Ground-state bootstrap of a tetrahedron of double wells

On the whole of ℝ⁴, with ħ = 1, H = ½(p_x² + p_y² + p_z² + p_w²) + V and
  V = −(x² + y² + z² + w²) + (x⁴ + y⁴ + z⁴ + w⁴) + 3[(x − w)² + (x − y)² + (x − z)² + (y − w)² + (y − z)² + (z − w)²] − 0.5(x + y + z + w).
Bound the ground energy E₀ on both sides.

Bounds, including derived ones, are rounded outwards (lower ones down, upper ones up). Widths and growth factors come from the printed numbers, and keep two significant digits.

Expanded, V = x⁴ + y⁴ + z⁴ + w⁴ + 8x² − 6xy − 6xz − 6xw + 8y² − 6yz − 6yw + 8z² − 6zw + 8w² − 0.5x − 0.5y − 0.5z − 0.5w. The ground state is invariant under (z, w) → (w, z), (y, z) → (z, y) and (x, y) → (y, x). The partial derivatives of V are
  V_x = 4x³ + 16x − 6y − 6z − 6w − 0.5
  V_y = 4y³ − 6x + 16y − 6z − 6w − 0.5
  V_z = 4z³ − 6x − 6y + 16z − 6w − 0.5
  V_w = 4w³ − 6x − 6y − 6z + 16w − 0.5
Stationarity, ⟨[H, O]⟩ = 0, gives
  O = xp_x: ⟨p_x²⟩ = 4⟨x⁴⟩ + 16⟨x²⟩ − 6⟨xy⟩ − 6⟨xz⟩ − 6⟨xw⟩ − 0.5⟨x⟩
  O = p_x: 4⟨x³⟩ + 16⟨x⟩ − 6⟨y⟩ − 6⟨z⟩ − 6⟨w⟩ − 0.5 = 0
So E₀ = ⟨ε⟩, with ε = 3x⁴ + 3y⁴ + 3z⁴ + 3w⁴ + 16x² − 12xy − 12xz − 12xw + 16y² − 12yz − 12yw + 16z² − 12zw + 16w² − 0.75x − 0.75y − 0.75z − 0.75w.

Every state has ⟨O†O⟩ ≥ 0, and the ground state also has ⟨O†[H, O]⟩ ≥ 0, as O cannot lower its energy. For O = ∂_x + W, with a polynomial W, these are ⟨P⟩ ≥ 0 and ⟨N⟩ ≥ 0, where
  P = xV_x + W² − W_x, N = ½V_xx − 2WV_x + 0.5|∇W|², and likewise in the other variables.

From above:
  O = ∂_x + 4.6x − 0.2y − 0.2z − 0.2w: N₁ = −36.8x⁴ + 1.6x³y + 1.6x³z + 1.6x³w − 141.2x² + 61.6xy + 61.6xz + 61.6xw − 2.4y² − 4.8yz − 4.8yw − 2.4z² − 4.8zw − 2.4w² + 4.6x − 0.2y − 0.2z − 0.2w + 18.64
  O = ∂_y − 0.2x + 4.6y − 0.2z − 0.2w: N₂ = 1.6xy³ − 36.8y⁴ + 1.6y³z + 1.6y³w − 2.4x² + 61.6xy − 4.8xz − 4.8xw − 141.2y² + 61.6yz + 61.6yw − 2.4z² − 4.8zw − 2.4w² − 0.2x + 4.6y − 0.2z − 0.2w + 18.64
  O = ∂_z − 0.2x − 0.2y + 4.6z − 0.2w: N₃ = 1.6xz³ + 1.6yz³ − 36.8z⁴ + 1.6z³w − 2.4x² − 4.8xy + 61.6xz − 4.8xw − 2.4y² + 61.6yz − 4.8yw − 141.2z² + 61.6zw − 2.4w² − 0.2x − 0.2y + 4.6z − 0.2w + 18.64
  O = ∂_w − 0.2x − 0.2y − 0.2z + 4.6w: N₄ = 1.6xw³ + 1.6yw³ + 1.6zw³ − 36.8w⁴ − 2.4x² − 4.8xy − 4.8xz + 61.6xw − 2.4y² − 4.8yz + 61.6yw − 2.4z² + 61.6zw − 141.2w² − 0.2x − 0.2y − 0.2z + 4.6w + 18.64
  −ε − 0.103N₁ − 0.103N₂ − 0.103N₃ − 0.103N₄ − 0.151V_x − 0.151V_y − 0.151V_z − 0.151V_w = 0.7904x⁴ − 0.1648x³y − 0.1648x³z − 0.1648x³w − 0.1648xy³ − 0.1648xz³ − 0.1648xw³ + 0.7904y⁴ − 0.1648y³z − 0.1648y³w − 0.1648yz³ − 0.1648yw³ + 0.7904z⁴ − 0.1648z³w − 0.1648zw³ + 0.7904w⁴ − 0.604x³ − 0.604y³ − 0.604z³ − 0.604w³ − 0.7148x² + 0.2992xy + 0.2992xz + 0.2992xw − 0.7148y² + 0.2992yz + 0.2992yw − 0.7148z² + 0.2992zw − 0.7148w² + 0.64x + 0.64y + 0.64z + 0.64w − 7.37768
This is −8.7 plus a sum of squares, whose exact Gram matrix has size 15.
Hence E₀ ≤ 8.7.

Give weight 1 to x, y, z and w and weight 2 to each momentum. Both conditions, for all O up to a total weight, and stationarity, for products of two such O, form a semidefinite program in the moments. Its least and greatest ⟨H⟩ bound E₀, and its duals are checked exactly. The width between the bounds is relative to the zero-point energy, E₀ − min V ≈ 9.05.

constraints | free moments | lower | upper | width | seconds
⟨V⟩ with position moments only | 11 | −2.5226 | none | — | 0.02
weight 2, without ⟨O†[H, O]⟩ ≥ 0 | 10 | 6.27 | none | — | 0.04
weight 2 (19 operators) | 14 | 6.27 | 7.78 | 0.17 | 0.06
weight 3 (55 operators) | 41 | 6.5199 | 6.550 | 0.0033 | 0.4
weight 4 (140 operators) | 88 | 6.523360 | 6.52414 | 8.6×10⁻⁵ | 3
weight 5 (316 operators) | 188 | 6.52343367 | 6.5234356 | 2.1×10⁻⁷ | 52

Trial states give E₀ ≤ 7.03 (Hartree product) and E₀ ≤ 6.52343393 (15 oscillator states a variable). The bootstrap's upper bound passes the first at weight 3.

With constraints left out at weight 3, each bound's distance from the opposite end of the best interval, [6.52343367, 6.52343393], grows by the factor in brackets:

restriction | lower | upper
momenta appear in no product | 6.5150 (×2.4) | 7.30 (×29)
no O above weight 2 mixes variables | 6.511 (×3.5) | 6.79 (×10)
⟨O†O⟩ only without momenta | 2.99 (×1000) | 7.26 (×28)
⟨O†[H, O]⟩ ≥ 0 only to weight 2, stationarity kept | 6.27 (×72) | 7.78 (×47)
⟨O†O⟩ only to weight 2 | 6.27 (×72) | 7.73 (×45)

The same constraints bound other means. The further columns are uncertified.

mean of | certified at weight 3 | a loose optimum at weight 2, without ⟨O†[H, O]⟩ ≥ 0 | Hartree product state
x | [0.526, 0.547] | 0.24 | 0.62
x² | [0.4460, 0.4545] | 0.50 | 0.49
xy | [0.3498, 0.3585] | 0.40 | 0.38
x⁴ | [0.3979, 0.4066] | 0.31 | 0.42
p_x² | [2.163, 2.176] | 1.94 | 2.33

The covariance of x and y is in [0.050, 0.082], so they are correlated. The variance of x is at least 0.146, so the dipole sum rule makes its polarizability at least 4 × 0.146² ≥ 0.085. The harmonic approximation min V + ½Σω, with min V ≈ −2.523 and ω ≈ 2.42, 5.46, 5.46, 5.46, gives 6.877, which is provably too high.